Two strictly correlated electrons in a dot of 10 squares

In the continuous plane, the density ρ is constant on unit squares, listed with their lowest corners: A (3,0) 0.2, B (4,0) 0.1, C (0,1) 0.1, D (1,1) 0.3, E (2,1) 0.4, F (3,1) 0.2, G (4,1) 0.1, H (0,2) 0.1, J (1,2) 0.2, K (2,2) 0.3. Pairs at distance d repel with w = 1/d. V is the least mean repulsion of any plan, a joint distribution of the 2 positions with density ρ.

Bounds on V are rounded outwards (lower ones down, upper ones up). Gaps come from the printed numbers.

With ∫rρ = (4.9, 3.3) and ∫r²ρ ≈ 21.13, the mean d² of a pair is at most about 2(21.13 − 34.9/2) = 7.36, which would need a fixed centre of mass. As w is falling and convex in d², V ≥ 0.368.

A plan on cell centres becomes a continuous one, with the same distances, when all particles slide together across their cells. This one gives V ≤ 0.495:
probability | cells | d² | repulsion, rounded
0.2 | AK | 5 | 0.447
0.1 | BK | 8 | 0.354
0.1 | CE | 4 | 0.500
0.2 | DF | 4 | 0.500
0.1 | DG | 9 | 0.333
0.1 | EH | 5 | 0.447
0.2 | EJ | 2 | 0.707

For a lower bound, take any plan and round each coordinate up or down at random, independently and without bias, to a mesh of spacing h. That adds a variance of h²/6 on average, so if w″ ≤ κ the repulsion rises by at most κh²/6 for each pair and axis, or κh²/3 in all. Lowering 1/d to (3c² − d²)/(2c³) for d < c makes κ = 2/c³. Whatever the plan, each cell's weight goes equally to its corners, giving node occupations m. So for any potential u on the nodes, the rounded plan costs at least the mesh bound, Σmu + min(repulsion − Σu), minimized over all their configurations. For h = 1 and c = 2.4, with an optimal u rounded:
y = 0, x = 3, 4, 5: m = 0.05, 0.075, 0.025; u = 0.147, 0.076, 0
y = 1, x = 0, 1, 2, 3, 4, 5: m = 0.025, 0.1, 0.175, 0.2, 0.15, 0.05; u = 0.075, 0.203, 0.311, 0.275, 0.166, 0.039
y = 2, x = 0, 1, 2, 3, 4, 5: m = 0.05, 0.175, 0.3, 0.225, 0.075, 0.025; u = 0.092, 0.22, 0.348, 0.311, 0.184, 0.056
y = 3, x = 0, 1, 2, 3: m = 0.025, 0.075, 0.125, 0.075; u = 0.072, 0.149, 0.239, 0.203
Rounded down, Σmu is 0.4622 and the minimum is −0.071, with particles at (2, 2) and (2, 2).

Finer meshes, with upper bounds from sliding plans across cells of side h (the best of which stands for V in gap/V), give
h | nodes | c | mesh bound | κh²/3, rounded up | V ≥ | V ≤ | gap/V | time
1 | 19 | 2.4 | 0.391 | 0.049 | 0.342 | 0.495 | 36% | 0.02 s
1/2 | 57 | 2.2 | 0.414 | 0.016 | 0.398 | 0.443 | 10% | 0.02 s
1/3 | 115 | 2.1 | 0.4216 | 0.0080 | 0.4136 | 0.4348 | 4.9% | 0.05 s
1/4 | 193 | 2 | 0.4256 | 0.0053 | 0.4203 | 0.4324 | 2.8% | 0.09 s
1/6 | 409 | 1.9 | 0.4281 | 0.0027 | 0.4254 | 0.4310 | 1.3% | 0.3 s
1/8 | 705 | 1.9 | 0.4286 | 0.0016 | 0.4270 | 0.4305 | 0.81% | 0.8 s

Averages over the finest plan (uncertified):
one electron in | its partner's position | distance
A, around (3.5, 0.5) | (2.1, 2.4) | 2.4
B, around (4.5, 0.5) | (2.2, 1.8) | 2.7
C, around (0.5, 1.5) | (2.8, 1.9) | 2.4
D, around (1.5, 1.5) | (3.6, 1.8) | 2.3
E, around (2.5, 1.5) | (2.1, 2.0) | 2.4
F, around (3.5, 1.5) | (1.3, 1.8) | 2.3
G, around (4.5, 1.5) | (1.9, 1.5) | 2.6
H, around (0.5, 2.5) | (2.6, 1.5) | 2.4
J, around (1.5, 2.5) | (3.2, 1.0) | 2.3
K, around (2.5, 2.5) | (2.4, 0.8) | 2.2